Ising three-leg ladder, with J₁, J₂, J₃, J₄, J₅, J₆ and h

Each cell of an infinite three-leg ladder has spins a, b and c, each ±1. A prime marks a spin of the previous cell. The energy is the sum over cells of w = J₁(ab + bc) + J₂(aa′ + cc′) + J₃bb′ + J₄(ab′ + bc′) + J₅(ba′ + cb′) + J₆(aba′b′ + bcb′c′) − h(a + b + c). Bound the least energy per cell, E₀, over all sequences, for (J₁, J₂, J₃, J₄, J₅, J₆, h) = (−1, 2, −3, 3, −2, 2, 2), (−2, 1, −1, −2, 2, 2, 2) and (4, −1, 2, 1, −1, 1, 12).

A sequence is a walk v → v′ on 8 states, the last cell, and w(x) is the cost of appending x. For any function u, u(v′) − u(v) telescopes, so E₀ ≥ min [w + u(v′) − u(v)] over all steps. Any cycle's mean cost is an upper bound, and the best u reaches the minimum mean cycle.

For (−1, 2, −3, 3, −2, 2, 2), no step is cheaper than appending −++ to ++−, so E₀ ≥ −4 − 3 − 6 − 4 − 4 − 2 = −23. Howard's policy iteration chooses one step p from each state, at first the cheapest. It keeps the best cycle, reroutes the states that miss it, and solves u(v) = w − (cycle mean) + u(v′) along p. The next round takes the steps of least w + u(v′). The table gives each round's p, after rerouting, and its u.

v | w(+++) | w(++−) | w(+−+) | w(+−−) | w(−++) | w(−+−) | w(−−+) | w(−−−) | p₁ | u₁ | p₂ | u₂ | p₃ | u₃ | p₄ | u₄
+++ | −1 | 1 | 3 | 9 | −9 | −7 | −1 | 5 | −++ | 0 | −+− | 19 | −−+ | 13 | −−+ | 13
++− | −15 | 3 | 9 | 15 | −23 | −5 | 5 | 11 | −++ | −14 | −++ | 0 | −++ | 0 | −++ | 0
+−+ | −5 | −3 | 3 | −7 | 7 | 9 | 3 | −7 | +−− | −4 | ++− | 11 | ++− | 11 | ++− | 11
+−− | −11 | −9 | 1 | 7 | 1 | 3 | 1 | 7 | +++ | −4 | ++− | 5 | ++− | 5 | ++− | 5
−++ | −5 | −3 | −1 | 5 | 3 | 5 | −5 | 1 | +++ | 2 | −−+ | 9 | −−+ | 9 | −−+ | 9
−+− | −19 | −1 | 5 | 11 | −11 | 7 | 1 | 7 | +++ | −12 | −++ | 12 | −++ | 12 | +++ | 8
−−+ | −1 | 1 | −9 | −19 | 11 | 13 | 7 | −3 | +−− | −16 | +−− | 0 | +−− | 0 | +−− | 0
−−− | −7 | −5 | −11 | −5 | 5 | 7 | 5 | 11 | +−+ | −8 | ++− | 9 | ++− | 9 | ++− | 9

Gaps are relative to the full range of the energy per cell, from the minimum to the maximum mean cycle, 25.
Round 1: repeating (−++ +++) gives E₀ ≤ −7. The worst step, −++ → −−+, gives E₀ ≥ −5 − 16 − 2 = −23, a gap of 64%.
Round 2: repeating (−++ −−+ +−− ++−) gives E₀ ≤ −14. The worst step, +++ → −−+, gives E₀ ≥ −1 − 19 = −20, a gap of 24%.
Round 3: repeating (−++ −−+ +−− ++−) gives E₀ ≤ −14. The worst step, −+− → +++, gives E₀ ≥ −19 + 13 − 12 = −18, a gap of 16%.
Round 4: repeating (−++ −−+ +−− ++−) gives E₀ ≤ −14. Take u = u₄. Then no excess Δ = w + u(v′) − u(v) + 14 is negative:

v | u | Δ(+++) | Δ(++−) | Δ(+−+) | Δ(+−−) | Δ(−++) | Δ(−+−) | Δ(−−+) | Δ(−−−)
+++ | 13 | 13 | 2 | 15 | 15 | 1 | 2 | 0 | 15
++− | 0 | 12 | 17 | 34 | 34 | 0 | 17 | 19 | 34
+−+ | 11 | 11 | 0 | 17 | 1 | 19 | 20 | 6 | 5
+−− | 5 | 11 | 0 | 21 | 21 | 19 | 20 | 10 | 25
−++ | 9 | 13 | 2 | 15 | 15 | 17 | 18 | 0 | 15
−+− | 8 | 0 | 5 | 22 | 22 | 4 | 21 | 7 | 22
−−+ | 0 | 26 | 15 | 16 | 0 | 34 | 35 | 21 | 20
−−− | 9 | 11 | 0 | 5 | 5 | 19 | 20 | 10 | 25

Δ vanishes along +−− → ++− → −++ → −−+ → +−−, which repeats (++− −++ −−+ +−−), so E₀ = 2J₅ − 2J₄ − 2J₆ = −14. No other cycle ties. A cheapest fault, …(++− −++ −−+ +−−) ++− −++ ++− −++ −−+ +−− (++− −++ −−+ +−−)…, pays 2 on −++ → ++−. Now vary h ≥ 0 alone. As E₀ is concave, certificates at the crossings and limits (not shown) prove the whole table.

a ground state | E₀ | range
(++− −++ −−+ +−−) | −14 | 0 ≤ h ≤ 3
(+++ −+−) | −11 − h | 3 ≤ h ≤ 8
(+++) | 5 − 3h | h ≥ 8

For (−2, 1, −1, −2, 2, 2, 2), no step is cheaper than appending ++− to −++, so E₀ ≥ −2 − 1 − 4 − 4 − 4 − 2 = −17.

v | w(+++) | w(++−) | w(+−+) | w(+−−) | w(−++) | w(−+−) | w(−−+) | w(−−−) | p₁ | u₁ | p₂ | u₂ | p₃ | u₃
+++ | −5 | −7 | 1 | −1 | 1 | −1 | 7 | 5 | ++− | 0 | +−− | 6 | ++− | 5
++− | −7 | 3 | −1 | −7 | −1 | 9 | 5 | −1 | +++ | 0 | +−− | 0 | +−− | 0
+−+ | −11 | 3 | 7 | 5 | −5 | 9 | −3 | −5 | +++ | −4 | −++ | 2 | −++ | 2
+−− | −5 | 5 | −3 | 7 | 1 | 11 | −13 | −3 | −−+ | −12 | −−+ | −5 | −−+ | −5
−++ | −15 | −17 | 7 | 5 | 3 | 1 | 9 | 7 | ++− | −10 | ++− | −5 | ++− | −5
−+− | −17 | −7 | 5 | −1 | 1 | 11 | 7 | 1 | +++ | −10 | +++ | 1 | +++ | 0
−−+ | −13 | 1 | 5 | 3 | −11 | 3 | 7 | 5 | +++ | −6 | −++ | −4 | −++ | −4
−−− | −7 | 3 | −5 | 5 | −5 | 5 | −3 | 7 | +++ | 0 | −++ | 2 | −++ | 2

Gaps are relative to the full range, 23.
Round 1: repeating (++− +++) gives E₀ ≤ −7. The worst step, ++− → +−−, gives E₀ ≥ −7 − 12 = −19, a gap of 52%.
Round 2: repeating (+−− −−+ −++ ++−) gives E₀ ≤ −12. The worst step, +++ → ++−, gives E₀ ≥ −7 − 6 = −13, a gap of 4.3%.
Round 3: repeating (+−− −−+ −++ ++−) gives E₀ ≤ −12. Take u = u₃. Then no excess Δ = w + u(v′) − u(v) + 12 is negative:

v | u | Δ(+++) | Δ(++−) | Δ(+−+) | Δ(+−−) | Δ(−++) | Δ(−+−) | Δ(−−+) | Δ(−−−)
+++ | 5 | 7 | 0 | 10 | 1 | 3 | 6 | 10 | 14
++− | 0 | 10 | 15 | 13 | 0 | 6 | 21 | 13 | 13
+−+ | 2 | 4 | 13 | 19 | 10 | 0 | 19 | 3 | 7
+−− | −5 | 17 | 22 | 16 | 19 | 13 | 28 | 0 | 16
−++ | −5 | 7 | 0 | 26 | 17 | 15 | 18 | 22 | 26
−+− | 0 | 0 | 5 | 19 | 6 | 8 | 23 | 15 | 15
−−+ | −4 | 8 | 17 | 23 | 14 | 0 | 19 | 19 | 23
−−− | 2 | 8 | 13 | 7 | 10 | 0 | 15 | 3 | 19

Δ vanishes along −++ → ++− → +−− → −−+ → −++, which repeats (++− +−− −−+ −++), so E₀ = 2J₄ − 2J₅ − 2J₆ = −12. No other cycle ties. A cheapest fault, …(++− +−− −−+ −++) ++− −++ (++− +−− −−+ −++)…, pays 6 on ++− → −++. Now vary J₄ alone.

a ground state | E₀ | range
(++− +−− −−+ −++) | 2J₄ − 8 | J₄ ≤ −1/2
(+++ −+−) | −9 | −1/2 ≤ J₄ ≤ 2
(+++ −−−) | −5 − 2J₄ | J₄ ≥ 2

For (4, −1, 2, 1, −1, 1, 12), no step is cheaper than appending +++ to +−+, so E₀ ≥ 8 − 2 − 2 − 2 − 36 = −34.

v | w(+++) | w(++−) | w(+−+) | w(+−−) | w(−++) | w(−+−) | w(−−+) | w(−−−) | p₁ | u₁ | p₂ | u₂
+++ | −26 | −8 | −26 | 12 | −12 | 6 | 8 | 46 | +++ | 0 | +−+ | 0
++− | −28 | −10 | −20 | 10 | −14 | 4 | 14 | 44 | +++ | −2 | +++ | 2
+−+ | −34 | −16 | −18 | 12 | −12 | 6 | 16 | 46 | +++ | −8 | +++ | −4
+−− | −32 | −22 | −16 | 14 | −10 | 0 | 18 | 48 | +++ | −6 | +++ | −2
−++ | −24 | −6 | −24 | 14 | −10 | 8 | 2 | 40 | +++ | 2 | +−+ | 2
−+− | −26 | −8 | −18 | 12 | −12 | 6 | 8 | 38 | +++ | 0 | +++ | 4
−−+ | −28 | −10 | −20 | 10 | −14 | 4 | 14 | 44 | +++ | −2 | +++ | 2
−−− | −26 | −16 | −18 | 12 | −12 | −2 | 16 | 46 | +++ | 0 | +++ | 4

Gaps are relative to the full range, 76.
Round 1: repeating (+++) gives E₀ ≤ −26. A worst step, +++ → +−+, gives E₀ ≥ −26 − 8 = −34, a gap of 11%.
Round 2: repeating (+−+ +++) gives E₀ ≤ −30. Take u = u₂. Then no excess Δ = w + u(v′) − u(v) + 30 is negative:

v | u | Δ(+++) | Δ(++−) | Δ(+−+) | Δ(+−−) | Δ(−++) | Δ(−+−) | Δ(−−+) | Δ(−−−)
+++ | 0 | 4 | 24 | 0 | 40 | 20 | 40 | 40 | 80
++− | 2 | 0 | 20 | 4 | 36 | 16 | 36 | 44 | 76
+−+ | −4 | 0 | 20 | 12 | 44 | 24 | 44 | 52 | 84
+−− | −2 | 0 | 12 | 12 | 44 | 24 | 36 | 52 | 84
−++ | 2 | 4 | 24 | 0 | 40 | 20 | 40 | 32 | 72
−+− | 4 | 0 | 20 | 4 | 36 | 16 | 36 | 36 | 68
−−+ | 2 | 0 | 20 | 4 | 36 | 16 | 36 | 44 | 76
−−− | 4 | 0 | 12 | 4 | 36 | 16 | 28 | 44 | 76

Δ vanishes along +−+ → +++ → +−+, which repeats (+++ +−+), so E₀ = 2J₂ − J₃ − 2J₆ − 2h = −30. No other cycle ties. A cheapest fault, …(+++ +−+) +++ +++ +−+ (+++ +−+)…, pays 4 on +++ → +++. Now vary J₂ alone.

a ground state | E₀ | range
(+++ +−+) | 2J₂ − 28 | J₂ ≤ 7/2
(++− −++ +−+) | (−56 − 2J₂)/3 | 7/2 ≤ J₂ ≤ 5
(+++ −+−) | −12 − 2J₂ | J₂ ≥ 5